O(3) quantum rotors on the body-centred tetragonal lattice

Each site of the infinite body-centred tetragonal lattice (square layers, each site above the centre of a square) has a unit vector n with 3 components, whose squared angular momentum L² has levels l(l + 1). A site has 4 in-plane bonds and 8 interlayer bonds.
H = ½ Σ L_i² − 0.05 Σ_in-plane n_i·n_j − 0.1 Σ_interlayer n_i·n_j.
Bound the ground-state energy per site, e.

Bounds are rounded outwards (lower ones down, upper ones up). Gaps come from the printed bounds.

Write the coupling as −½n·γn, where the matrix γ has 0.05 on in-plane bonds and 0.1 on interlayer bonds. Then −1 ≤ γ ≤ 1, and dropping L² gives e ≥ −1/2. Next give each bond the share |γ_ij| of its ends' kinetic energy. Its ground state is rotation invariant, and there it is |γ_ij| times the pendulum L² − cos θ, with cos θ = n_i·n_j, which is tridiagonal on the zonal harmonics C_l, since cos θ C_l = ((l + 1)C_(l+1) + l C_(l−1))/(2l + 1). Its off-diagonal entries are negative, so putting any positive numbers in place of the C_l bounds it by the least ratio of a row's value to its C_l. Successive ratios C_l/C_(l−1) = 0.158, 0.072, 1, 1, … give at least −0.1581. The shares add up to ½ per site, so e ≥ −0.0791.

Completing a square gives L_i² ≥ div F_i − F_i² for any tangent field F_i. For a matrix B = b(γ), let F_i be the part of (Bn)_i tangent to the sphere, and s = n_i·(Bn)_i. Then L_i² ≥ 2(B_ii − s) + s² − (Bn)_i², and s² − 2s ≥ −1. What is left of H is a quadratic form in unit vectors, which its extreme eigenvalue bounds, so
e ≥ tr b − 1/2 − ½ max(b² + γ),
with the trace taken per site and the maximum over −1 ≤ γ ≤ 1. Closed walks, with steps u = 0.05 and v = 0.1, give tr γ² = 4u² + 8v² = 0.09, tr γ³ = 48uv² = 0.024, tr γ⁴ = 36u⁴ + 288u²v² + 216v⁴ = 0.029025, tr γ⁵ = 1440u³v² + 2880uv⁴ = 0.0162 and tr γ⁶ = 400u⁶ + 7200u⁴v² + 26640u²v⁴ + 8000v⁶ ≈ 0.0151, while tr γ = 0.
b = 1.16 − 0.431γ has tr b = 1.16 and b² + γ = 1.3456 + 0.00008γ + 0.185761γ² ≤ 1.5315, so e ≥ −0.1058.
b = 1.091 − 0.474γ − 0.179γ² has tr b = 1.07489 and b² + γ = 1.190281 − 0.034268γ − 0.165902γ² + 0.169692γ³ + 0.032041γ⁴ ≤ 1.1919, so e ≥ −0.0211.
b = 1.078 − 0.466γ − 0.142γ² − 0.068γ³ has tr b ≈ 1.06359 and b² + γ = 1.162084 − 0.004696γ − 0.088996γ² − 0.014264γ³ + 0.08354γ⁴ + 0.019312γ⁵ + 0.004624γ⁶ ≤ 1.1622, so e ≥ −0.0176.
The spherical model's b = √(1.0994 − γ) has tr b ≥ 1.03600 by Gauss quadrature, so e ≥ −0.0137.

From above, independent rotors with |ψ|² = exp(κ cos θ) have ⟨cos θ⟩ = m(κ) = coth κ − 1/κ and energy ¼κm − ½m². No κ that was tried goes below 0. Let h = γn. The Jastrow state |ψ|² = exp(½β Σ n·h) has, by parts, the energy (¼β − ½)⟨n·h⟩. Take β = 0.94. Given the neighbours, n·h has the mean |h|m(β|h|). As m(x)/x falls, |h| ≤ 1, and ⟨h²⟩ ≥ 0.09 by Griffiths' inequality, ⟨n·h⟩ ≥ 0.09m(0.94) ≥ 0.02666, and e ≤ −0.0070.

The table collects the lower bounds, by the degree of b. Gaps to −0.0070 are relative to the best trial state's |e|, 0.0070.
method | e ≥ | gap | seconds
single bonds | −0.0791 | 1030% | –
degree 1 | −0.1058 | 1411% | 0.002
degree 2 | −0.0211 | 201% | 0.006
degree 3 | −0.0176 | 151% | 0.007
degree 5 | −0.0143 | 104% | 0.009
degree 8 | −0.0138 | 97% | 0.02
square root | −0.0137 | 96% | 0.1
So −0.0137 ≤ e ≤ −0.0070. Second-order perturbation theory gives −(2 × 0.0025 + 4 × 0.01)/6 ≈ −0.0075, which isn't excluded. Spin waves give −1/2 + 0.985 ≈ 0.49, above a trial state.

With the coupling scaled, and the better lower bound's gap relative to the size of the upper bound:
factor | e ≥ (bonds) | e ≥ (square root) | e ≤ | state | gap
1/8 | −0.001308 | −0.000180 | −0.000117 | Jastrow | 54%
1/4 | −0.005201 | −0.000730 | −0.000466 | Jastrow | 57%
1/2 | −0.02056 | −0.00305 | −0.00184 | Jastrow | 66%
2 | −0.2791 | −0.1076 | −0.0276 | product | 290%
4 | −0.855 | −0.531 | −0.401 | product | 32%
16 | −5.435 | −4.562 | −4.383 | product | 4.1%